# A lower bound from local energies: one C–S σ bond and one S–H σ bond of the molecule CH₃FS (SMILES FCS) with its C–S–H6 angle at 100°

The molecule CH₃FS (SMILES FCS), with its C–S–H6 angle set to 100°. Bond lengths in Å: C–S 1.82; S–H6 1.33. We keep 4 electrons in 4 atom-centred combinations of RHF/cc-pVDZ orbitals, and freeze the other 30. They are 1 = sp(S→H6), 2 = s(H6), 3 = sp(C→S), 4 = sp(S→C). Only the Coulomb integrals (pp|qq) and the larger exchange integrals (pq|pq) are kept, and the mean field of the others is included in h. Off-diagonal elements of h that are smaller than 30 millihartree are dropped.

H = Σ h_pq E_pq + ½ Σ (pq|rs) (E_pq E_rs − δ_qr E_ps), where E_pq = a†_p↑ a_q↑ + a†_p↓ a_q↓. It is defined by these rounded integrals, in units of 10 millihartree, with h_pq = h_qp and (pq|rs) = (qp|rs) = (rs|pq). Any others are zero.
h11 = −173, h22 = −152, h33 = −155, h44 = −172, h12 = −33, h13 = −7, h14 = −7, h24 = −5, h34 = −32
(11|11) = 61, (11|22) = 44, (11|33) = 31, (11|44) = 49, (22|22) = 78, (22|33) = 24, (22|44) = 32, (33|33) = 77, (33|44) = 42, (44|44) = 58
(14|14) = 5

Proved bounds are rounded outwards, and the gaps between them come from the printed numbers. Means, estimates and other approximate numbers below are rounded one at a time, so a list of them can miss its exact total in the last digit, and one that shows as zero may just be small. The bounds and gains that are used to compare choices come from unrounded coefficients, so a proof with rounded ones can differ from them. Choices that are combined are tuned again together, so their gains do not simply add.

The aim is to bound the lowest energy E with two up and two down electrons from below, using only a guess at the sizes of the ground state's amplitudes.

## A trial state

For an upper bound use a Gutzwiller state ψ. Start from the determinant with these molecular orbitals, given as unnormalized combinations of orbitals 1 to 4:
two electrons in each of (18, 20, 0, 1) and (1, −1, 20, 17)
Expand it in occupations of the original orbitals, and multiply each term by g_p for every doubly occupied p, with g = (1, 0.7, 0.65, 1).
Let z1 be the number of electrons in orbital 1 minus one, m1 its up electrons minus its down electrons, and so on. Summing exactly over the determinants of ψ gives, after rounding,
⟨z⟩ ≈ (0.06, −0.06, −0.04, 0.04)
⟨z²⟩ ≈ (0.42, 0.41, 0.40, 0.40)
The off-diagonal elements of h contribute −128.03 to its energy and the rest of H −412.29, both rounded up, so E ≤ −540.32.

## One square for each pair of determinants

Choose any positive number u_I for each determinant I. If H connects I and J by the element t, take the vector v = u_J |I⟩ ± u_I |J⟩, with the sign of t. The nonnegative operator |t| v v†/(u_I u_J) has that same element, and has |t| u_J/u_I and |t| u_I/u_J on its diagonal. Subtracting one of these for every such pair leaves a diagonal operator, with the values
e_I = H_II − Σ_J |H_IJ| u_J/u_I, summed over J ≠ I.
So E is at least the lowest of these local energies, which is Barta's inequality. The off-diagonal elements of H are the h_pq, for an electron that moves between p and q, and the exchange integrals (pq|pq), for two opposite spins that change places or a pair that moves. Measure the local energies from −435, the lowest H_II, and write a determinant by what each orbital holds.

Taking every u = 1 gives Gershgorin's bound.

The lowest local energies are those of these determinants, and of any with the same sum:
|↑↓↓↑⟩: 0 − 2·33 − 2·32 − 2·7 − 2·5 = −154
|↑↓↑↓⟩: 5 − 2·33 − 2·32 − 2·7 − 5 = −144
|20↑↓⟩: 20 − 2·33 − 2·32 − 2·7 − 5 = −129
So E ≥ −435 − 154 = −589. The mean local energy, weighted by u², is about −79.39.
That mean is the energy of u itself when the signs are ignored, so no choice of u can give a bound above it.

## Improving the guess

Raising u for a determinant raises its own local energy and lowers its neighbours'. So u should grow where the local energy is lowest. Take u to be a product of factors g^f, like a Jastrow factor, where each f is a simple function of the occupations. These are the families to try:
- each orbital's charge: z1, z2, z3, z4
- Gutzwiller factors: z1², z2², z3², z4²
- spins across the strong hops: m1 m2, m3 m4
- charges across the strong hops: z1 z2, z3 z4
- both ends of a strong hop charged: z1² z2², z3² z4²
- other pairs of charges: z1 z3, z1 z4, z2 z3, z2 z4
- other coupled spins: m1 m3, m1 m4, m2 m4
A family is promising if it accounts for much of the variation in the local energy. So each round shows the share of its variance, weighted by u², that a least-squares fit gains from the family. But the bound depends only on the lowest local energies, so a family helps only if it tells those determinants from their neighbours. The last column is the lowest local energy with that family added, when all the g are tuned to make it highest (computed, not proved). We take the best by that column, for up to four rounds. After each choice we tune the g with a preference for values near 1, round them, and then adjust them in steps of 0.01 to raise the bound. That preference, as well as the rounding, can leave the bound below the value in the table.

## Round 1

| family | share of the variance | lowest local energy |
| --- | --- | --- |
| each orbital's charge | 2% | −154.0 |
| Gutzwiller factors | 19% | −131.0 |
| spins across the strong hops | 48% | −129.4 |
| charges across the strong hops | 42% | −136.6 |
| both ends of a strong hop charged | 0% | −135.2 |
| other pairs of charges | 75% | −142.8 |
| other coupled spins | 22% | −143.4 |

Take spins across the strong hops. Tuning, rounding and adjusting the g gives
u = 0.86^(m1 m2) · 0.86^(m3 m4)

The lowest local energies are those of these determinants, and of any with the same sum, where the ratios are shown rounded:
|↑↓↓↑⟩: 0 − 130·0.8600 − 24·0.7396 ≈ −129.55
|20↑↓⟩: 20 − 66·1.1628 − 83·0.8600 ≈ −128.12
|2020⟩: 41 − 130·1.1628 − 19·1.0000 ≈ −129.16
So E ≥ −435 − 129.56 = −564.56. The mean local energy, weighted by u², is about −87.41.

## Round 2

| family | share of the variance | lowest local energy |
| --- | --- | --- |
| each orbital's charge | 2% | −127.0 |
| Gutzwiller factors | 5% | −124.4 |
| charges across the strong hops | 48% | −120.6 |
| both ends of a strong hop charged | 1% | −121.9 |
| other pairs of charges | 59% | −119.4 |
| other coupled spins | 2% | −123.1 |

Take other pairs of charges. Tuning, rounding and adjusting the g gives
u = 0.86^(m1 m2) · 0.83^(m3 m4) · 1.69^(z1 z3) · 1.16^(z1 z4) · 2.46^(z2 z3) · 1.7^(z2 z4)

The lowest local energies are those of these determinants, and of any with the same sum, where the ratios are shown rounded:
|↑↓↓↑⟩: 0 − 66·0.8600 − 64·0.8300 − 14·0.4224 − 10·0.4199 ≈ −119.99
|↑↓02⟩: 25 − 64·1.2048 − 33·0.8658 − 33·0.8542 − 7·0.7414 − 7·0.5089 − 5·0.3496 ≈ −119.37
|0022⟩: 84 − 14·4.823 − 10·4.851 − 14·3.333 − 5·8.254 ≈ −119.96
So E ≥ −435 − 120 = −555. The mean local energy, weighted by u², is about −103.79.

## Round 3

| family | share of the variance | lowest local energy |
| --- | --- | --- |
| each orbital's charge | 6% | −115.9 |
| Gutzwiller factors | 15% | −116.3 |
| charges across the strong hops | 15% | −116.3 |
| both ends of a strong hop charged | 16% | −114.7 |
| other coupled spins | 15% | −115.5 |

Take both ends of a strong hop charged. Tuning, rounding and adjusting the g gives
u = 0.62^(m1 m2) · 0.61^(m3 m4) · 1.76^(z1 z3) · 1.44^(z1 z4) · 2.02^(z2 z3) · 1.68^(z2 z4) · 1.39^(z1² z2²) · 1.35^(z3² z4²)

The lowest local energies are those of these determinants, and of any with the same sum, where the ratios are shown rounded:
|↑↓↓↑⟩: 0 − 66·0.8618 − 64·0.8235 − 14·0.2149 − 10·0.2251 ≈ −114.84
|↑↓02⟩: 25 − 64·1.2143 − 33·0.8760 − 33·0.8478 − 7·0.3189 − 7·0.2609 − 5·0.2274 ≈ −114.80
|2020⟩: 41 − 64·1.19462 − 66·1.14152 − 14·0.25953 − 5·0.11438 ≈ −115.00
So E ≥ −435 − 115.01 = −550.01. The mean local energy, weighted by u², is about −109.37.

## Round 4

| family | share of the variance | lowest local energy |
| --- | --- | --- |
| each orbital's charge | 64% | −111.7 |
| Gutzwiller factors | 6% | −114.6 |
| charges across the strong hops | 6% | −114.6 |
| other coupled spins | 11% | −114.1 |

Take each orbital's charge. Tuning, rounding and adjusting the g gives
u = 0.6^(m1 m2) · 0.6^(m3 m4) · 1.75^(z1 z3) · 1.41^(z1 z4) · 2.07^(z2 z3) · 1.73^(z2 z4) · 1.36^(z1² z2²) · 1.37^(z3² z4²) · 1.02^(z1) · 0.93^(z2) · 1.02^(z3) · 1.05^(z4)

The lowest local energies are those of these determinants, and of any with the same sum, where the ratios are shown rounded:
|0↑↓2⟩: 14 − 33·0.8939 − 7·3.8048 − 32·0.7827 − 7·3.2195 − 5·2.8307 − 5·0.9437 − 7·0.4931 ≈ −112.04
|2002⟩: 50 − 64·1.22584 − 66·1.15901 − 14·0.32180 − 10·0.28177 ≈ −112.27
|↑02↓⟩: 52 − 32·1.2317 − 33·1.0785 − 7·4.6920 − 7·3.8863 − 5·4.1863 − 5·1.0000 − 7·0.4493 ≈ −112.13
So E ≥ −435 − 112.28 = −547.28. The mean local energy, weighted by u², is about −109.79.

## Where the slack is

The bound is about 6.96 below the upper bound. In ψ the squares account for 4.50 of that, and local energies above the lowest for 2.45. Rounding accounts for the remaining 0.01. A perfect u would make all the local energies equal, and give about −544.84 (computed, not proved), which is the lowest energy if every off-diagonal element of H is made negative. The rest of the way to E is the price of ignoring the signs, which can't all be favourable around every loop of moves.

## Result

So −547.28 ≤ E ≤ −540.32 is proved for this Hamiltonian. The window is 6.96 wide (about 70 millihartree). Diagonalizing in floating point gives E ≈ −540.54, which isn't part of the proof.

# The same method for the π electrons of the pentadienyl radical with its C3–C4 bond stretched to 2.40 Å

The pentadienyl radical (C₅H₇, SMILES C=C[CH]C=C, with its heavy atoms numbered from the left), with its C3–C4 bond stretched from 1.40 to 2.40 Å. Bond lengths in Å: C1–C2, C4–C5 1.35; C2–C3 1.40. We keep 5 electrons in 5 atom-centred combinations of ROHF/6-31G orbitals of the doublet, and freeze the other 32. They are 1 = p(C1), 2 = p(C2), 3 = p(C3), 4 = p(C4), 5 = p(C5). Only the Coulomb integrals (pp|qq) are kept, and the mean field of the others is included in h.

H = Σ h_pq E_pq + ½ Σ (pq|rs) (E_pq E_rs − δ_qr E_ps), where E_pq = a†_p↑ a_q↑ + a†_p↓ a_q↓. It is defined by these rounded integrals, in units of 10 millihartree, with h_pq = h_qp and (pq|rs) = (qp|rs) = (rs|pq). Any others are zero.
h11 = −110, h22 = −127, h33 = −125, h44 = −117, h55 = −106, h12 = −15, h13 = 2, h23 = −14, h34 = −3, h45 = −14
(11|11) = 59, (11|22) = 33, (11|33) = 20, (11|44) = 11, (11|55) = 9, (22|22) = 63, (22|33) = 32, (22|44) = 15, (22|55) = 11, (33|33) = 59, (33|44) = 21, (33|55) = 15, (44|44) = 61, (44|55) = 32, (55|55) = 61

The aim is to bound the lowest energy E with three up and two down electrons from below, using only a guess at the sizes of the ground state's amplitudes.

## A trial state

For an upper bound use a Gutzwiller state ψ. Start from the determinant with these molecular orbitals, given as unnormalized combinations of orbitals 1 to 5:
two electrons in each of (20, 17, 18, 0, −1) and (0, 0, 1, 14, 20)
one up electron in (−9, 0, 10, 0, −1)
Expand it in occupations of the original orbitals, and multiply each term by g_p for every doubly occupied p, with g = (0.4, 1, 0.4, 0.85, 0.45).
Summing exactly over the determinants of ψ gives, after rounding,
⟨z⟩ ≈ (0.00, 0.00, 0.00, −0.02, 0.02)
⟨z²⟩ ≈ (0.22, 0.34, 0.18, 0.28, 0.28)
The off-diagonal elements of h contribute −62.34 to its energy and the rest of H −367.05, both rounded up, so E ≤ −429.39.

## One square for each pair of determinants

The off-diagonal elements of H are the h_pq, for an electron that moves between p and q. Measure the local energies from −386, the lowest H_II, and write a determinant by what each orbital holds.

Taking every u = 1 gives Gershgorin's bound.

The lowest local energies are those of these determinants, and of any with the same sum:
|↑↓↑↓↑⟩: 0 − 4·14 − 2·15 − 2·3 = −92
|↑↓↑↑↓⟩: 0 − 4·14 − 2·15 = −86
|↓↑↑↓↑⟩: 0 − 2·15 − 2·14 − 2·3 − 2·2 = −68
So E ≥ −386 − 92 = −478. The mean local energy, weighted by u², is about −8.76.

## Improving the guess

Take u to be a product of factors g^f, like a Jastrow factor, where each f is a simple function of the occupations. These are the families to try:
- each orbital's charge: z1, z2, z3, z4, z5
- Gutzwiller factors: z1², z2², z3², z4², z5²
- each orbital's spin: m1, m2, m3, m4, m5
- spins across the strong hops: m1 m2, m2 m3, m4 m5
- charges across the strong hops: z1 z2, z2 z3, z4 z5
- both ends of a strong hop charged: z1² z2², z2² z3², z4² z5²
- other pairs of charges: z1 z3, z1 z4, z2 z4, z3 z4, z3 z5
- other coupled spins: m1 m3, m3 m4
The last column is the lowest local energy with that family added, when all the g are tuned to make it highest (computed, not proved).

## Round 1

| family | share of the variance | lowest local energy |
| --- | --- | --- |
| each orbital's charge | 0% | −92.0 |
| Gutzwiller factors | 40% | −56.7 |
| each orbital's spin | 1% | −77.9 |
| spins across the strong hops | 20% | −53.9 |
| charges across the strong hops | 32% | −66.9 |
| both ends of a strong hop charged | 13% | −66.9 |
| other pairs of charges | 54% | −87.1 |
| other coupled spins | 0% | −76.5 |

Take spins across the strong hops. Tuning, rounding and adjusting the g gives
u = 0.74^(m1 m2) · 0.79^(m2 m3) · 0.61^(m4 m5)

The lowest local energies are those of these determinants, and of any with the same sum, where the ratios are shown rounded:
|↑↑↓↑↓⟩: 0 − 32·1.0676 − 28·0.6100 − 6·0.4819 ≈ −54.13
|↑↑↓02⟩: 28 − 28·1.6393 − 32·1.0676 − 3·0.7900 ≈ −54.43
|↑↓↑02⟩: 28 − 28·1.6393 − 58·0.5846 − 3·0.7900 ≈ −54.18
So E ≥ −386 − 54.44 = −440.44. The mean local energy, weighted by u², is about −21.33.

## Round 2

| family | share of the variance | lowest local energy |
| --- | --- | --- |
| each orbital's charge | 0% | −53.6 |
| Gutzwiller factors | 11% | −49.5 |
| each orbital's spin | 0% | −53.2 |
| charges across the strong hops | 51% | −52.4 |
| both ends of a strong hop charged | 0% | −52.4 |
| other pairs of charges | 45% | −50.1 |
| other coupled spins | 3% | −53.0 |

Take Gutzwiller factors. Tuning, rounding and adjusting the g gives
u = 0.73^(m1 m2) · 0.75^(m2 m3) · 0.37^(m4 m5) · 0.71^(z1²) · 1.33^(z2²) · 0.74^(z3²) · 1.27^(z4²) · 1.32^(z5²)

The lowest local energies are those of these determinants, and of any with the same sum, where the ratios are shown rounded:
|↑↓↓↑↑⟩: 0 − 30·0.919 − 6·3.387 − 4·0.511 ≈ −49.94
|↓↑↑↓↑⟩: 0 − 30·0.9191 − 28·0.6203 − 6·0.4636 − 4·0.5114 ≈ −49.77
|2020↑⟩: 56 − 30·1.4507 − 28·1.3547 − 14·1.0394 − 3·2.8758 − 3·0.3937 ≈ −49.81
So E ≥ −386 − 49.94 = −435.94. The mean local energy, weighted by u², is about −27.11.

## Round 3

| family | share of the variance | lowest local energy |
| --- | --- | --- |
| each orbital's charge | 0% | −48.4 |
| each orbital's spin | 0% | −48.9 |
| charges across the strong hops | 64% | −47.2 |
| both ends of a strong hop charged | 4% | −47.2 |
| other pairs of charges | 64% | −46.5 |
| other coupled spins | 0% | −49.1 |

Take other pairs of charges. Tuning, rounding and adjusting the g gives
u = 0.7^(m1 m2) · 0.77^(m2 m3) · 0.34^(m4 m5) · 0.87^(z1²) · 1.13^(z2²) · 0.78^(z3²) · 1.52^(z4²) · 1.2^(z5²) · 1.43^(z1 z3) · 1.54^(z1 z4) · 1.5^(z2 z4) · 2.18^(z3 z4) · 1.55^(z3 z5)

The lowest local energies are those of these determinants, and of any with the same sum, where the ratios are shown rounded:
|↑↑↓↑↓⟩: 0 − 28·0.9695 − 28·0.6202 − 4·0.5220 − 6·0.1424 ≈ −47.45
|↑↓↑↓↑⟩: 0 − 28·0.6202 − 30·0.5299 − 28·0.4751 − 6·0.1424 ≈ −47.42
|↓↑↑↓↑⟩: 0 − 30·0.894 − 28·0.620 − 4·0.431 − 6·0.240 ≈ −47.34
So E ≥ −386 − 47.46 = −433.46. The mean local energy, weighted by u², is about −36.91.

## Round 4

| family | share of the variance | lowest local energy |
| --- | --- | --- |
| each orbital's charge | 1% | −45.3 |
| each orbital's spin | 0% | −46.4 |
| charges across the strong hops | 0% | −46.5 |
| both ends of a strong hop charged | 0% | −46.4 |
| other coupled spins | 0% | −46.4 |

Take each orbital's charge. Tuning, rounding and adjusting the g gives
u = 0.71^(m1 m2) · 0.77^(m2 m3) · 0.33^(m4 m5) · 0.87^(z1²) · 1.08^(z2²) · 0.79^(z3²) · 1.54^(z4²) · 1.2^(z5²) · 1.45^(z1 z3) · 1.55^(z1 z4) · 1.5^(z2 z4) · 2.17^(z3 z4) · 1.52^(z3 z5) · 1.02^(z1) · 0.96^(z2) · 1.01^(z3) · 1.02^(z5)

The lowest local energies are those of these determinants, and of any with the same sum, where the ratios are shown rounded:
|↑↓↑↓↑⟩: 0 − 14·0.622 − 14·0.598 − 15·0.546 − 15·0.483 − 14·0.491 − 14·0.443 − 3·0.144 − 3·0.141 ≈ −46.45
|↑↓↑02⟩: 28 − 28·1.6076 − 15·0.5282 − 15·0.4996 − 14·0.5156 − 14·0.4220 − 3·0.2573 ≈ −46.33
|↑0202⟩: 52 − 28·1.5301 − 14·1.9394 − 14·0.9777 − 15·0.5403 − 6·0.7746 − 2·1.0244 ≈ −46.48
So E ≥ −386 − 46.49 = −432.49. The mean local energy, weighted by u², is about −37.45.

## Where the slack is

The bound is about 3.10 below the upper bound. In ψ the squares account for 2.17 of that, and local energies above the lowest for 0.92. Rounding accounts for the remaining 0.01. A perfect u would make all the local energies equal, and give about −430.93 (computed, not proved), which is the lowest energy if every off-diagonal element of H is made negative. The rest of the way to E is the price of ignoring the signs, which can't all be favourable around every loop of moves.

## Result

So −432.49 ≤ E ≤ −429.39 is proved for this Hamiltonian. The window is 3.10 wide (about 31 millihartree). Diagonalizing in floating point gives E ≈ −429.47, which isn't part of the proof.